A sum of squares for a Heisenberg magnet on a graph of six sites and six bonds

Site i has spin sᵢ and spin vector Sᵢ (ħ = 1). Enclose the lowest eigenvalue E₀ of
  (a) H = 4S₁·S₂ + S₂·S₃ + 3S₃·S₄ + 4S₄·S₅ + 4S₄·S₆ + 3S₅·S₆, with all spins 1/2
  (b) H = 2S₁·S₂ + 2S₂·S₃ + 2S₃·S₄ + S₄·S₅ + S₄·S₆ + 2S₅·S₆, with all spins 1/2
  (c) H = S₁·S₂ + S₂·S₃ + 2S₃·S₄ + 2S₄·S₅ + 2S₄·S₆ + 2S₅·S₆, with all spins 1/2

Bounds are rounded outwards (lower ones down, upper ones up). Percentages come from the rounded numbers as printed.

(a) The aim is to write the energy as a constant plus squares A†A, whose means cannot be negative. Write [i j] for 4Sᵢ·Sⱼ. For spins ½, [i j]² = 3 − 2[i j] and [i j][j k] + [j k][i j] = 2[i k]. H is unchanged by the site permutation (5 6). Average the ground state over the group that this generates, and write ≃ between operators that then have equal means. Let K = 4H ≃ 4[1 2] + [2 3] + 3[3 4] + 8[4 5] + 3[5 6], and take
  A₁ = 9 + 2[3 4] + 2[4 5] + 2[4 6] + [5 6]
    A₁² = 120 + 28[3 4] + 32[4 5] + 32[4 6] + 24[5 6] + 8[3 5] + 8[3 6] + 4[3 4][5 6] ≃ 120 + 28[3 4] + 64[4 5] + 24[5 6] + 16[3 5] + 4[3 4][5 6]
  A₂ = 10 + 3[1 2] + [2 3]
    A₂² = 130 + 42[1 2] + 18[2 3] + 6[1 3]
  A₃ = [1 3] + [2 3]
    A₃² = 6 − 2[1 3] + 2[1 2] − 2[2 3]
  A₄ = [3 4] + [3 5] + [3 6] − [5 6]
    A₄² = 12 − 2[3 4] + 2[4 5] + 2[4 6] − 2[3 4][5 6] − 4[3 5] − 4[3 6] ≃ 12 − 2[3 4] + 4[4 5] − 2[3 4][5 6] − 8[3 5]
Let W = 4A₁² + 3A₂² + 9A₃² + 8A₄², and compare it with the energy term by term:
operator | coefficient in W | in 36K
[1 2] | 3·42 + 9·2 = 144 | 144
[2 3] | 3·18 + 9·(−2) = 36 | 36
[3 4] | 4·28 + 8·(−2) = 96 | 108
[4 5] | 4·64 + 8·4 = 288 | 288
[5 6] | 4·24 = 96 | 108
[3 5] | 4·16 + 8·(−8) = 0 | 0
[3 4][5 6] | 4·4 + 8·(−2) = 0 | 0
[1 3] | 3·6 + 9·(−2) = 0 | 0
1 | 4·120 + 3·130 + 9·6 + 8·12 = 1020 | 0
So 36K ≃ W − 1020 + 12[3 4] + 12[5 6]. As ⟨W⟩ ≥ 0 and each bracket is −3 or 1, 4E₀ ≥ (−1020 − 36 − 36)/36 = −91/3 ≥ −30.3334.

For an upper bound, take the state with
  the singlets S₁·S₂ = S₃·S₄ = S₅·S₆ = −3/4
A bond between separate factors of the state gives ⟨Sᵢᶻ⟩⟨Sⱼᶻ⟩. This gives ⟨H⟩ = 4·(−3/4) + 3·(−3/4) + 3·(−3/4) = −15/2 = −7.5.

Hence −7.5834 ≤ E₀ ≤ −7.5, a gap of 1.1% of the trial energy's depth below the spectrum's mean (at 0). Numerically (uncertified) E₀ ≈ −7.5287, so the lower bound has 66% of the slack.

(b) Average as before. Let K = 4H ≃ 2[1 2] + 2[2 3] + 2[3 4] + 2[4 5] + 2[5 6], and take
  A₁ = 8 + 7[2 3] + 10[2 4] + 3[3 4]
    A₁² = 538 + 74[2 3] + 2[2 4] + 170[3 4]
  A₂ = 3 + [4 5] + [4 6] + [5 6]
    A₂² = 18 + 6[4 5] + 6[4 6] + 6[5 6] ≃ 18 + 12[4 5] + 6[5 6]
  A₃ = 7 + 2[1 2] + [2 3]
    A₃² = 64 + 20[1 2] + 12[2 3] + 4[1 3]
Let W = A₁² + 15A₂² + 9A₃²:
operator | in W | in 90K
[1 2] | 9·20 = 180 | 180
[2 3] | 74 + 9·12 = 182 | 180
[3 4] | 170 | 180
[4 5] | 15·12 = 180 | 180
[5 6] | 15·6 = 90 | 180
[2 4] | 2 | 0
[1 3] | 9·4 = 36 | 0
1 | 538 + 15·18 + 9·64 = 1384 | 0
So 90K ≃ W − 1384 − 2[2 3] + 10[3 4] + 90[5 6] − 2[2 4] − 36[1 3]. Thus 4E₀ ≥ (−1384 − 2 − 30 − 270 − 2 − 36)/90 = −862/45 ≥ −19.1556.

For an upper bound, take 3a − b, where a = (1,2)(3,4)(5,6), b = (1,4)(2,3)(5,6) are products of singlets (↑↓ − ↓↑)/√2. Between two of them, Sᵢ·Sⱼ is −3/4 or 3/4 times the overlap if their bonds link i to j in an odd or even number of steps, and otherwise 0. So
  ⟨a|H|a⟩ = (3/4)(−2 − 2 − 2) = −9/2
  ⟨a|b⟩ = −1/2, ⟨a|H|b⟩ = (−3/8)(−2 − 2 − 2 − 2) = 3
  ⟨b|H|b⟩ = (3/4)(−2 − 2) = −3
and ⟨H⟩ = [9·(−9/2) − 6·3 − 3]/[9 − 6·(−1/2) + 1] = −123/26 ≤ −4.7307.

Hence −4.7889 ≤ E₀ ≤ −4.7307, a gap of 1.2% of the trial energy's depth below the spectrum's mean (at 0). Numerically E₀ ≈ −4.7321, so the lower bound has 98% of the slack.

(c) Average as before. Let K = 4H ≃ [1 2] + [2 3] + 2[3 4] + 4[4 5] + 2[5 6], and take
  A₁ = 10 + [1 2] + 5[2 3] + 6[2 4] + 2[3 4]
    A₁² = 298 + 18[1 2] + 74[2 3] + 68[2 4] + 92[3 4] + 10[1 3] + 12[1 4] + 4[1 2][3 4]
  A₂ = [1 2] + 3[1 4] + 5[2 4] − [3 4]
    A₂² = 108 + 28[1 2] − 44[2 4] − 8[1 4] − 2[1 2][3 4] − 6[1 3] − 10[2 3] − 2[3 4]
  A₃ = 3 + [4 5] + [4 6] + [5 6]
    A₃² = 18 + 6[4 5] + 6[4 6] + 6[5 6] ≃ 18 + 12[4 5] + 6[5 6]
Let W = 2A₁² + 3A₂² + 40A₃²:
operator | in W | in 120K
[1 2] | 2·18 + 3·28 = 120 | 120
[2 3] | 2·74 + 3·(−10) = 118 | 120
[3 4] | 2·92 + 3·(−2) = 178 | 240
[4 5] | 40·12 = 480 | 480
[5 6] | 40·6 = 240 | 240
[2 4] | 2·68 + 3·(−44) = 4 | 0
[1 3] | 2·10 + 3·(−6) = 2 | 0
[1 4] | 2·12 + 3·(−8) = 0 | 0
[1 2][3 4] | 2·4 + 3·(−2) = 2 | 0
1 | 2·298 + 3·108 + 40·18 = 1640 | 0
So 120K ≃ W − 1640 + 2[2 3] + 62[3 4] − 4[2 4] − 2[1 3] − 2[1 2][3 4]. Thus 4E₀ ≥ (−1640 − 6 − 186 − 4 − 2 − 18)/120 = −232/15 ≥ −15.4667.

For an upper bound, take 4a − b, where a = (1,2)(3,4)(5,6), b = (1,4)(2,3)(5,6). So
  ⟨a|H|a⟩ = (3/4)(−1 − 2 − 2) = −15/4
  ⟨a|b⟩ = −1/2, ⟨a|H|b⟩ = (−3/8)(−1 − 1 − 2 − 2) = 9/4
  ⟨b|H|b⟩ = (3/4)(−1 − 2) = −9/4
and ⟨H⟩ = [16·(−15/4) − 8·(9/4) − 9/4]/[16 − 8·(−1/2) + 1] = −107/28 ≤ −3.8214.

Hence −3.8667 ≤ E₀ ≤ −3.8214, a gap of 1.2% of the trial energy's depth below the spectrum's mean (at 0). Numerically E₀ ≈ −3.8229, so the lower bound has 97% of the slack.